Gap at charge neutrality of a Dirac cone in a rectangular superlattice with plane group pm

In the infinite plane, H = σ·p + U + mσz with p = −i∇ and

U = 0.3 C₁ − 0.5 C₃
m = 0.1 − 0.4 C₂
C₁ = cos x
C₂ = cos y
C₃ = cos x sin y

The coordinates are the phases of the reciprocal basis vectors b₁ and b₂, the second anticlockwise of the first, and energies are in units of ħ|b₁| times the cone's velocity. Reciprocal vectors G = (h, j) have integer entries, and |G|² = h² + 1.5j². Number the bands in order as …, −1, 1, …, continuing from the bare cones. Bound Δ = min E₁(k) − max E₋₁(k). Γ is the point k = 0.

Bounds, including those on ‖W‖ and |k| below, are rounded outwards (lower ones down, upper ones up). Percentages and bounds on Δ come from the printed numbers.

Subdivision bounds the two entries of W = U + mσz: −0.85 ≤ 0.1 + 0.3 C₁ − 0.4 C₂ − 0.5 C₃ ≤ 1.05 and −1.05 ≤ −0.1 + 0.3 C₁ + 0.4 C₂ − 0.5 C₃ ≤ 0.85. So ‖W‖ ≤ 1.05.

H has no lowest level, so a truncated matrix A gives no bound by itself. In the window |E| < 0.62, and for |k| ≤ 0.791, an omitted wave keeps a margin d = |G| − 0.791 − 1.05 − 0.62. If every d is positive, the omitted block of H − E has an inverse between ±1/d, even while W is being switched on. So by the Schur complement, with N states kept, bands −1 and 1 lie between levels N/2 and N/2 + 1 of A − R and the same levels of A + R, where R = Σ W|p⟩⟨p|W/d over the omitted states. A bound counts only if it falls inside the window. Where a coarse search puts the edges:

states | least d | E₋₁ at (0, 0), in A | certified | E₁ at (0, 0), in A | certified
18 | (√4 − 0.791) − 1.67 ≈ −0.46 | −0.0779 | no bound | 0.0779 | no bound
42 | (√9 − 0.791) − 1.67 ≈ 0.54 | −0.0771 | [−0.0782, −0.0759] | 0.0771 | [0.0759, 0.0782]
102 | (√22 − 0.791) − 1.67 ≈ 2.23 | −0.07701 | [−0.07702, −0.07700] | 0.07701 | [0.07700, 0.07702]

In A, E₋₁ is too low with 18 or 42 states, and E₁ is too high with 18 or 42 states. The lattice's symmetries, with the spin turned to match and time reversed for each reflection, leave 1/2 of the zone, a quadrilateral with corners X = (1/2, 0), X′ = (−1/2, 0), S = (1/2, 1/2) and S′ = (−1/2, 1/2).

k | bare cones | E₋₁ | E₁
(0, 0) | 0, 0 | [−0.078, −0.077] | [0.077, 0.078]
X | −0.50, 0.50 | [−0.465, −0.464] | [0.464, 0.465]
(0, 1/2) | −0.61, 0.61 | [−0.385, −0.384] | [0.384, 0.385]
S | −0.79, 0.79 | [−0.538, −0.537] | [0.537, 0.538]

A is affine in k. On a triangle, the top Ritz value of A + R in the centre's states up to band −1 is convex, and so greatest at a corner. Six triangles give E₋₁ ≤ −0.046, as the four worst cells each keep the better bound that the same test gave on a larger cell, from which they were cut:

corners | top Ritz value there | bound kept from a larger cell
(0, 0), X′, (−1/4, 1/8) | −0.021, −0.456, −0.267 | −0.046 on X, X′, (0, 1/4)
(0, 0), (−1/4, 1/8), (0, 1/4) | −0.033, −0.242, −0.206 | −0.046 on X, X′, (0, 1/4)
(0, 1/4), X′, S′ | −0.151, −0.370, −0.496 | –
(1/4, 1/8), (0, 0), (0, 1/4) | −0.241, −0.032, −0.205 | −0.046 on X, X′, (0, 1/4)
X, (0, 0), (1/4, 1/8) | −0.455, −0.021, −0.266 | −0.046 on X, X′, (0, 1/4)
X, S, S′ | −0.199, −0.477, −0.127 | –

For E₁, add to A − R a large multiple of the projector on the centre's states up to band −1. By its rank, the least eigenvalue is still at most the level that bounds E₁. That is concave, and so least at a corner. Six triangles give E₁ ≥ 0.043, as the four worst cells each keep the better bound that the same test gave on a larger cell, from which they were cut:

corners | least eigenvalue there | bound kept from a larger cell
(0, 0), X′, (−1/4, 1/8) | 0.021, 0.455, 0.266 | 0.043 on X, X′, (0, 1/4)
(0, 0), (−1/4, 1/8), (0, 1/4) | 0.032, 0.241, 0.205 | 0.043 on X, X′, (0, 1/4)
(0, 1/4), X′, S′ | 0.150, 0.366, 0.486 | –
(1/4, 1/8), (0, 0), (0, 1/4) | 0.242, 0.033, 0.206 | 0.043 on X, X′, (0, 1/4)
X, (0, 0), (1/4, 1/8) | 0.456, 0.021, 0.267 | 0.043 on X, X′, (0, 1/4)
X, S, S′ | 0.201, 0.483, 0.124 | –

Conversely, E₋₁ ≥ −0.0770116 at Γ and E₁ ≤ 0.0770116 there too, so Δ ≤ 0.1540232. The slack is the distance to that, as a share of its size. Now bisect the worst cell repeatedly, each half keeping its parent's bound if that is better.

triangles | max E₋₁ ≤ | min E₁ ≥ | Δ ≥ | slack | time
6 + 6 | −0.046 | 0.043 | 0.089 | 42% | 0.2 s
24 + 24 | −0.067 | 0.067 | 0.134 | 13% | 0.9 s
100 + 100 | −0.0770097 | 0.0770097 | 0.1540194 | 0.0025% | 3.8 s

So 0.1540194 ≤ Δ ≤ 0.1540232. Discarding the cells whose bounds rule them out puts the maximum within 0.0012 of Γ and the minimum within 0.0012 of Γ, up to symmetry.